Band bottom of a hexagonal array of quantum dots with space group P3̄m1

A particle in the infinite continuum has H = −∇²/(4π²) + V. The cell is spanned by two unit vectors 120° apart and a perpendicular one of length 0.8. With centres in fractional coordinates, V = −0.8 in balls of radius 0.23 centred at (1/3, 2/3, 0.35) and (2/3, 1/3, 0.65); and V = 0 elsewhere. Bound its least energy E₀.

Bounds are rounded outwards (lower ones down, upper ones up), and each term in a sum's upper bound is rounded up. Percentage widths come from the printed numbers.

The balls fill f = 2×(4π/3)×0.23³/(0.8×√3/2) ≈ 0.1471233 of the cell. So ⟨V⟩ ≈ −0.117699, its variance is σ² ≈ 0.08031, and −0.8 ≤ E₀ ≤ −0.1176. Wave vectors are listed in the reciprocal basis, so exp(2πi G·r) is periodic for integers G = (h, j, l), and |G|² = (4/3)[h² + hj + j² + 1.171875l²]. The ground state is periodic, and every wave but the constant has kinetic energy t = |G|² ≥ 4/3. Temple's bound is ⟨V⟩ − σ²/(4/3 − 0.8 − ⟨V⟩) ≥ −0.242. Capping all those t at 4/3 lowers H to 4/3 + V minus 4/3 times the projector on the constant. So E is a lower bound if 4/3 + V − E is positive, with harmonic mean at least 4/3. At E = −0.2109 that mean is 1/(0.1471233/(4/3 − 0.5891) + 0.8528767/(4/3 + 0.2109)) ≈ 1.33336.

The Fourier coefficients are V(G) = V f F S, where F = 3(sin x − x cos x)/x³ at x = 2π|G| × radius, and S is the mean of exp(−2πi G·r) over the centres. Let w sum |V(G)|² over a set of equivalent G, so that by Parseval the w total σ². Off the constant, H ≥ t − 0.8, so by the Schur complement any E below 8/15 with Σ w/(t − 0.8 − E) ≤ ⟨V⟩ − E is a lower bound. Try E = −0.159, with F and w calculated from unrounded values:

G | count | t | x | F | S | w | w/(t − 0.641) ≤
(1, 0, 0) | 6 | 4/3 | 1.67 | 0.748 | −0.5 | 0.01162 | 0.01679
(0, 0, 1) | 2 | 1.5625 | 1.81 | 0.710 | −0.588 | 0.004819 | 0.00523
(1, 0, 1) | 6 | 139/48 | 2.46 | 0.512 | −0.407 | 0.003607 | 0.00160
(0, 1, 1) | 6 | 139/48 | 2.46 | 0.512 | 0.995 | 0.02157 | 0.00957
(1, 1, 0) | 6 | 4 | 2.89 | 0.379 | 1 | 0.01192 | 0.00355
(2, 0, 0) | 6 | 16/3 | 3.34 | 0.248 | −0.5 | 0.00128 | 0.00028
(1, 1, 1) | 12 | 5.5625 | 3.41 | 0.229 | −0.588 | 0.00302 | 0.00062
(0, 0, 2) | 2 | 6.25 | 3.61 | 0.176 | −0.309 | 8.19×10⁻⁵ | 0.00002

The remaining 0.02239, or 28% of σ², has t ≥ 331/48 and adds at most 0.00358. The total, 0.04124, is under ⟨V⟩ − E ≥ 0.04130, so E₀ ≥ −0.159, which beats −0.2109.

In real space, cut out a ball of radius 0.312 around each dot, with a free (Neumann) wall, which can only lower the energy. These don't overlap, and H ≥ 0 between them. At E = −0.3415 the radial solution sin(qr)/r has q ≈ 4.2545, no node, and u′/u ≈ −1.485 at r = 0.23. The outer solution, with decay rate 3.672 and no slope at the wall, has the lower value −1.486 there. Joined, they make a positive u with Hu ≥ Eu, so E₀ ≥ −0.3415, which is no better than −0.159.

Now keep all waves below t = Λ, and write [g] for a function's matrix in them. Schur's bound subtracts ([V²] − [V]²)/(Λ − 0.8 − E) from [V]. Capping the kinetic energy at Λ replaces [V] by [1/(Λ + V − E)]⁻¹ − Λ + E, since a positive g is at least [1/g]⁻¹. Either way, E is a lower bound if t plus that matrix has no eigenvalue below E.

waves | Λ | Ritz (upper) | Schur | capped | width/(⟨V⟩ − E₀) | time
1 | 4/3 | −0.117 | −0.224 | −0.211 | 312% | 5 ms
21 | 4 | −0.140 | −0.157 | −0.155 | 50% | 6 ms
47 | 6.90 | −0.1463 | −0.1512 | −0.1509 | 15% | 10 ms
149 | 14.1 | −0.1471 | −0.1490 | −0.1490 | 6.3% | 38 ms
393 | 26.9 | −0.14770 | −0.14827 | −0.14826 | 1.9% | 0.3 s
977 | 148/3 | −0.14779 | −0.14803 | −0.14802 | 0.76% | 2.1 s

So −0.14802 ≤ E₀ ≤ −0.14779. The table's percentages take ⟨V⟩ − E₀ as 0.030091. From 149 waves on, the width falls about as Λ^−1.7. The Ritz state has kinetic energy 0.035, and 23% of its weight in the balls, which fill 15%.

Second-order perturbation theory has Σw/t ≈ 0.00872 + 0.00308 + 0.00125 + 0.00745 + 0.00298 + 0.00024 + 0.00054 + 0.00001, plus at most 0.00325. Its energy, in [−0.1453, −0.1419], is provably too high.

At other strengths:

V scaled by | ⟨V⟩ | capped, one wave | E₀ from 393 waves
−1 | 0.1177 | 0.0762 | [0.09612, 0.09647]
0.25 | −0.0294 | −0.0337 | [−0.03110, −0.03106]
1 | −0.1177 | −0.2109 | [−0.14826, −0.14770]
4 | −0.4708 | −2.1577 | [−1.182, −1.168]